Vibrational levels v = 0 to 6 of ⁹Be⁸¹Br

The ²Σ⁺ state of ⁹Be⁸¹Br, not rotating and with electron spin ignored, is modelled in cm⁻¹ on the whole line by

H = −3.513 d²/dx² + V, V = 33730y² − 2100y³ + 2400y⁴ − 700y⁵, y = 1 − e⁻ˣ < 1.

Here x = 1.3(r − 1.99) for a bond length r in Å, and the reduced mass 8.109 u gives the kinetic coefficient K = 3.513. V was fitted to CCSD(T)/def2-TZVPP energies from 1.71 to 2.43 Å (rms error 3 cm⁻¹ about its unrounded minimum) and made to keep a single well outside that range; the rounded numbers define H.

Enclose the eigenvalues E₀ < … < E₆. Could a single Morse curve have these 7 levels? All claims are about this model, not about experiment.

Bounds, including derived ones and any figure marked "at least", are rounded outwards (lower ones down, upper ones up). Unless stated otherwise, widths and differences come from the printed numbers.

A lower bound on E₆ from a trial function needs one on E₇ first. The Morse curve M = 33270(y − 0.0008)² − 2 lies under V, since V − M ≈ 1.979 + 53.23y + 460y² − 2100y³ + 2400y⁴ − 700y⁵ is never negative for y ≤ 1 (Sturm's theorem). Its levels, 683.2001(v + ½) − 3.513(v + ½)² − 2, are lower bounds by the min–max principle: E₀ ≥ 338.7, E₁ ≥ 1014.8, E₂ ≥ 1684.0, E₃ ≥ 2346.1, E₄ ≥ 3001.2, E₅ ≥ 3649.3, E₆ ≥ 4290.3 and E₇ ≥ 4924.3.

As trial functions take φ_v = exp(−(97.55 − v)x − 98.3e⁻ˣ) L_v^(195.1 − 2v)(196.6e⁻ˣ), with L a Laguerre polynomial. They are the eigenfunctions of a Morse curve close to 33946(y − 0.00254)², and their mean energies ε and variances σ² are rational. Kato's inequalities, ε − σ²/(β − ε) ≤ E_v ≤ ε + σ²/(ε − α) for E_(v−1) ≤ α < ε < β ≤ E_(v+1), pass each level's best bound so far to its neighbour. Going down, the first step is 4327.322 − 473.5/(4924.3 − 4327.322) for E₆. Going up from E₀ ≤ 343.62, the first step is 1024.975 + 224.7/681.355 for E₁.

v | ε | σ² | lower | upper
0 | 343.618 | 102.5 | 343.46 | 343.62
1 | 1024.975 | 224.7 | 1024.64 | 1025.31
2 | 1699.384 | 233.9 | 1699.03 | 1699.74
3 | 2366.834 | 199.8 | 2366.53 | 2367.14
4 | 3027.314 | 187.9 | 3027.02 | 3027.60
5 | 3680.813 | 259.9 | 3680.41 | 3681.22
6 | 4327.322 | 473.5 | 4326.52 | 4328.06

Lehmann's method uses all functions at once: if (H − λ)(H − 4924.3) is negative on a j-dimensional space, at least j levels lie between λ and 4924.3, and as at most 7 lie below that, E_(7−j) > λ. Take exp(−(91.55 + k)x − 98.3e⁻ˣ) for k = 0, …, N − 1, which span φ₀ to φ₆ at N = 7. With Ritz values from above, the widths for some of the levels, in parts per million of the fundamental (681.5 cm⁻¹), are as follows. The first row is the table above, and the others are taken before rounding. Only the first row's time includes optimizing the exponents.

functions | E₀ | E₁ | E₃ | E₄ | E₅ | E₆ | time
one each | 230 | 980 | 900 | 850 | 1200 | 2300 | 700 ms
N = 7 | 0.0011 | 0.072 | 20 | 93 | 250 | 1000 | 9 ms
N = 11 | <0.001 | <0.001 | <0.001 | 0.0038 | 0.046 | 0.21 | 10 ms
N = 15 | <0.001 | <0.001 | <0.001 | <0.001 | <0.001 | <0.001 | 20 ms

Combining the same 7 functions divides the width by 210000 for E₀, and by 2.3 for E₆. For v = 2 and 3, ε is provably below E_v (by up to 0.036), so the mean alone would have been a false upper bound. The best of these enclosures for ⁹Be⁸¹Br, rounded outwards, are:

v | E_v | E_v − 2E_(v−1) + E_(v−2)
0 | [343.47327, 343.47328] | –
1 | [1024.94089, 1024.94090] | –
2 | [1699.40965, 1699.40966] | [−6.99888, −6.99884]
3 | [2366.86975, 2366.86976] | [−7.00868, −7.00864]
4 | [3027.31177, 3027.31178] | [−7.01810, −7.01806]
5 | [3680.72669, 3680.72670] | [−7.02712, −7.02708]
6 | [4327.10592, 4327.10593] | [−7.03571, −7.03567]

A Morse spectrum has equal second differences, so these levels are not one. Extrapolating it from the lowest three gives 15E₂ − 24E₁ + 10E₀ for v = 6. That lies in [4327.29585, 4327.29634], and is too high by at least 0.18 cm⁻¹.

Gaps and ratios use the printed bounds unless stated. Intermediate decimals and uncertified values are each rounded from full precision.